A correlation in the attractive lattice gas on the prismatic pentagonal lattice with two types of bond

The infinite prismatic pentagonal lattice has sites A, B and C in each cell (x,y). With a bare letter meaning cell 0, the bonds of type 1 are the translates of A–C(0,−1), B–C and C–C(1,0); those of type 2 are the translates of A–B and A–B(−1,0). Each site holds n = 0 or 1 particles. The Boltzmann weight has a factor 4^(nᵢnⱼ) for each bond of type 1, (3/2)^(nᵢnⱼ) for each bond of type 2 and (1/4)^nᵢ for each site. Bound ⟨nᵢnⱼ⟩ on sites A and B(−1,0), averaged over the lattice's symmetries, in any periodic Gibbs state.

Bounds are rounded outwards (lower ones down, upper ones up), and the gaps between them come from the printed numbers.

Averaging over lattice symmetries keeps a state Gibbs. In a Gibbs state any finite set of free sites has Boltzmann probabilities given its boundary (the Dobrushin–Lanford–Ruelle equations), but the boundary's distribution is unknown. So any quantity's average lies between its least and greatest conditional mean, and terms that average to zero by symmetry may be added to it first. The tables give these conditional means, with one boundary state for each distinct row of means, and in each ⟨X⟩ is the wanted average.

Let site 0 = A be free, with the boundary 1 = C(0,−1), 2 = B, 3 = B(−1,0). Take X = (n₀n₂ + n₀n₃)/2, Y = n₀ and V = (n₂ + n₃)/2. By symmetry ⟨Y⟩ = ⟨V⟩.
boundary | odds 0:1 | X | Y | V | X + (1/3)(Y − V) | X + (6/7)(Y − V)
000 | 4:1 | 0 | 1/5 | 0 | 0.067 | 0.171
001 | 8:3 | 3/22 | 3/11 | 1/2 | 2/33 | −0.058
011 | 16:9 | 9/25 | 9/25 | 1 | 0.147 | −0.189
100 | 1:1 | 0 | 1/2 | 0 | 0.167 | 3/7
101 | 2:3 | 3/10 | 3/5 | 1/2 | 0.333 | 0.386
111 | 4:9 | 9/13 | 9/13 | 1 | 0.590 | 3/7
X + (1/3)(Y − V) is least at 001, so ⟨X⟩ ≥ 2/33. X + (6/7)(Y − V) is greatest at 100 and 111, so ⟨X⟩ ≤ 3/7.

Let sites 0 = C(0,−1) and 1 = A be free, with the boundary 2 = B(0,−1), 3 = C(1,−1), 4 = C(−1,−1), 5 = B, 6 = B(−1,0). Take X = (n₁n₅ + n₁n₆)/2, Y = n₁, V = (n₅ + n₆)/2 and W = n₂. By symmetry ⟨Y⟩ = ⟨V⟩ and ⟨Y⟩ = ⟨W⟩.
boundary | odds 00:01:10:11 | X | Y | V | W | X + (2/3)(Y − V) + (1/7)(Y − W) | X + (23/27)(Y − V) + (1/39)(Y − W)
00000 | 4:1:1:1 | 0 | 2/7 | 0 | 0 | 0.231 | 0.251
00001 | 8:3:2:3 | 3/16 | 3/8 | 1/2 | 0 | 0.158 | 0.091
00011 | 16:9:4:9 | 9/19 | 9/19 | 1 | 0 | 0.190 | 0.037
00100 | 4:1:4:4 | 0 | 5/13 | 0 | 0 | 0.311 | 0.337
00101 | 8:3:8:12 | 15/62 | 15/31 | 1/2 | 0 | 0.300 | 0.241
00111 | 16:9:16:36 | 45/77 | 45/77 | 1 | 0 | 0.391 | 0.245
01100 | 4:1:16:16 | 0 | 17/37 | 0 | 0 | 0.372 | 0.403
01101 | 8:3:32:48 | 51/182 | 51/91 | 1/2 | 0 | 0.401 | 0.346
01111 | 16:9:64:144 | 153/233 | 153/233 | 1 | 0 | 0.522 | 0.381
10000 | 4:1:4:4 | 0 | 5/13 | 0 | 1 | 0.168 | 0.312
10001 | 8:3:8:12 | 15/62 | 15/31 | 1/2 | 1 | 205/1302 | 0.215
10011 | 16:9:16:36 | 45/77 | 45/77 | 1 | 1 | 0.248 | 0.220
10100 | 4:1:16:16 | 0 | 17/37 | 0 | 1 | 0.229 | 0.378
10101 | 8:3:32:48 | 51/182 | 51/91 | 1/2 | 1 | 0.258 | 0.320
10111 | 16:9:64:144 | 153/233 | 153/233 | 1 | 1 | 0.379 | 0.355
11100 | 4:1:64:64 | 0 | 65/133 | 0 | 1 | 0.253 | 0.403
11101 | 8:3:128:192 | 195/662 | 195/331 | 1/2 | 1 | 0.295 | 0.360
11111 | 16:9:256:576 | 585/857 | 585/857 | 1 | 1 | 0.426 | 0.40411
X + (2/3)(Y − V) + (1/7)(Y − W) is least at 10001, so ⟨X⟩ ≥ 205/1302. X + (23/27)(Y − V) + (1/39)(Y − W) is greatest at 11111, so ⟨X⟩ ≤ 0.4042.

Using every such identity gives a linear program for the boundary states' probabilities. Each row below adds one set of free sites, which replaces any that it contains. Gaps are relative to |⟨nᵢnⱼ⟩|, which is 0.361 at the last row's midpoint.
region added | unknowns | ⟨nᵢnⱼ⟩ ≥ | ⟨nᵢnⱼ⟩ ≤ | gap | time
each single site | 15 | 0.310 | 0.404 | 26% | 0.02 s
B(−1,0), A | 19 | 0.330 | 0.373 | 12% | 0.01 s
C(0,−1), A | 30 | 0.346 | 0.370 | 6.6% | 0.02 s
C, C(1,0) | 54 | 0.355 | 0.369 | 3.9% | 0.03 s
A, B, A(1,0) | 64 | 0.3570 | 0.3664 | 2.6% | 0.04 s
B(−1,0), C(−1,0), A | 108 | 0.3582 | 0.3634 | 1.4% | 0.05 s
B(−1,0), A, B, A(1,0) | 124 | 0.3584 | 0.3632 | 1.3% | 0.06 s
A, B, A(1,0), B(1,0), A(2,0) | 160 | 0.3586 | 0.3629 | 1.2% | 0.1 s
C(1,−1), A, B, A(1,0), B(1,0), A(2,0) | 96 | 0.3586 | 0.3627 | 1.1% | 0.07 s
B(−1,0), A, B, C, A(1,0), B(1,0), A(2,0) | 280 | 0.3587 | 0.3623 | 1.0% | 0.6 s

In row 9, the range is [0.0961, 0.4041] from one region and its own symmetries alone, [0.3330, 0.3712] with identities between single sites and [0.3586, 0.3631] with those between pairs. The largest shifts, in total variation, that each neighbour alone can cause in a site's distribution sum to as much as 4×3/10 = 1.20, so Dobrushin's criterion does not apply. With the weight 4^(nᵢnⱼ) changed to w^(nᵢnⱼ), row 9 gives [0.0918, 0.0927] at w = 5/3, [0.1576, 0.1643] at w = 5/2, [0.5311, 0.5317] at w = 6 and [0.6921, 0.6923] at w = 10.